18 + 1 unequal charges on the sphere S² with the long-range repulsion −r

19 classical particles lie on the unit sphere in ℝ³: 18 of kind A with charge q = 1 and 1 of kind B with charge q = 3. A pair at chord distance r has the energy qq′ times −r. Enclose the lowest total energy E₀.

Bounds are rounded outwards (lower ones down, upper ones up). Unless stated otherwise, gaps come from the printed bounds.

With t = x·y = 1 − r²/2, two unit charges have f(t) = −(2 − 2t)^(1/2). The zonal polynomials of S² are P₁ = t, P₂ = (3t² − 1)/2, P₃ = (5t³ − 3t)/2, P₄ = (35t⁴ − 30t² + 3)/8, … By the addition theorem, Σ_ij z_i z_j P_k(t_ij) ≥ 0 for any weights z.

First take z = q. Then any h = Σ c_k P_k ≤ f with c₁, c₂, … ≥ 0 gives E₀ ≥ [441c₀ − 27h(1)]/2, as Σq = 21 and Σq² = 27. That is the Delsarte–Yudin problem for M = 49/3 ≈ 16.333 equal particles. If their low multipoles vanished, a particle's partners would have Σ t^j = M⟨t^j⟩ − 1, with the uniform average ⟨t^j⟩, that is −1, 4.4444, −1, 2.2667, −1, 1.3333, … The best h of degree m touches f at the nodes t of their Gauss or Radau rule, with weights w, and proves 13.5 Σ w f. The table uses the unrounded t and w.
m | t (w) | f(t) | lower bound
1 | −0.065 (15.33) | −1.460 | −302.2
2 | −1 (3.78), 0.240 (11.56) | −2.000, −1.233 | −294.29
3 | −0.616 (7.44), 0.454 (7.89) | −1.798, −1.045 | −291.944
4 | −1 (1.6), −0.371 (7.48), 0.539 (6.26) | −2.000, −1.656, −0.9603 | −291.433
5 | −0.820 (3.66), −0.171 (6.36), 0.582 (5.31) | −1.908, −1.531, −0.9143 | −291.289
6 | −1 (0.26), −0.789 (3.6), −0.157 (6.22), 0.584 (5.26) | −2.000, −1.892, −1.521, −0.9122 | −291.285

A single h touches f at the same t for all pairs, whatever their charges. Instead give pairs of the kinds a and b their own h_ab = c_ab + Σ G_k[a, b] P_k ≤ f. If the matrices G_k are positive semidefinite, each multipole term T_k = ½ Σ_ij q_i q_j G_k[a_i, a_j] P_k(t_ij) is nonnegative, and E is a constant plus Σ_pairs qq′(f − h_ab) + Σ T_k. A certificate of degree 4, checked in interval arithmetic, is
h_AA = −1.34241 + 0.7787 P₁ + 0.1593 P₂ + 0.0537 P₃ + 0.0155 P₄
h_AB = −1.34945 + 0.7574 P₁ + 0.1342 P₂ + 0.0326 P₃ + 0.0052 P₄
The lone B has no pair of its own, and G_k[B, B] = 0.7367, 0.1131, 0.0198, 0.0018. The G_k pass an exact positivity test, with determinants 1.4×10⁻⁵, 7.2×10⁻⁶, 5.0×10⁻⁷, 8.6×10⁻⁷. The constant is qq′c_ab for each pair, less ½q² Σ_k G_k[a, a] for each particle:
E₀ ≥ 153 × (−1.34241) + 54 × (−1.34945) − 9 × 1.0072 − 4.5 × 0.8714 = −291.24513.

Semidefinite programs give the best certificates. The middle columns are the dual optimum's nearest shell with at least 0.05 partners, as t (partners), and are uncertified.
degree | A around A | A around B | lower bound | seconds
1 | −0.033 (17) | −0.157 (18) | −302.1 | 0.06
2 | 0.285 (12.82) | 0.097 (13.76) | −294.17 | 0.1
4 | 0.602 (6.82) | 0.241 (10.16) | −291.240 | 0.2
5 | 0.655 (5.52) | 0.313 (8.52) | −291.0241 | 0.2
7 | 0.68 (4.83) | 0.353 (7.42) | −290.9576 | 0.3
12 | 0.682 (4.75) | 0.354 (7.41) | −290.9557 | 0.5
20 | 0.682 (4.74) | 0.354 (7.4) | −290.9555 | 0.8

The best of 800 numerical descents (point group Cs) has its nearest pairs in these ranges (up to four in a row).
pairs | t (partners) | energy of all such pairs
A around A | 0.73 to 0.61 (4.56), 0.5 to 0.43 (0.44), 0.34 (0.22), 0.21 to −0.19 (5.89) | −210.46697
A around B | 0.39 to 0.35 (7), −0.26 to −0.34 (7), −0.85 (4) | −80.47810
So −290.9555 ≤ E₀ ≤ −290.9450. Relative to the correlation energy (the 14.95 saved over random positions), the gap is 2.3% with a single h of degree 6, and with matrices 75% at degree 1, 22% at 2, 2.0% at 4, 0.53% at 5, 0.084% at 7, 0.072% at 12 and 0.070% at 20.

From unrounded values, the last gap comes from f − h on AA pairs (27%), T₇ (18%), T₆ (17%), T₅ (16%) and other terms, each no larger (22% in all). In the degree-20 certificate, the top eigenvectors of G₁, G₂, …, times the charges, weight a B 2.89, 2.33, 1.38, 0.18 times as much as an A, against the charge ratio 3.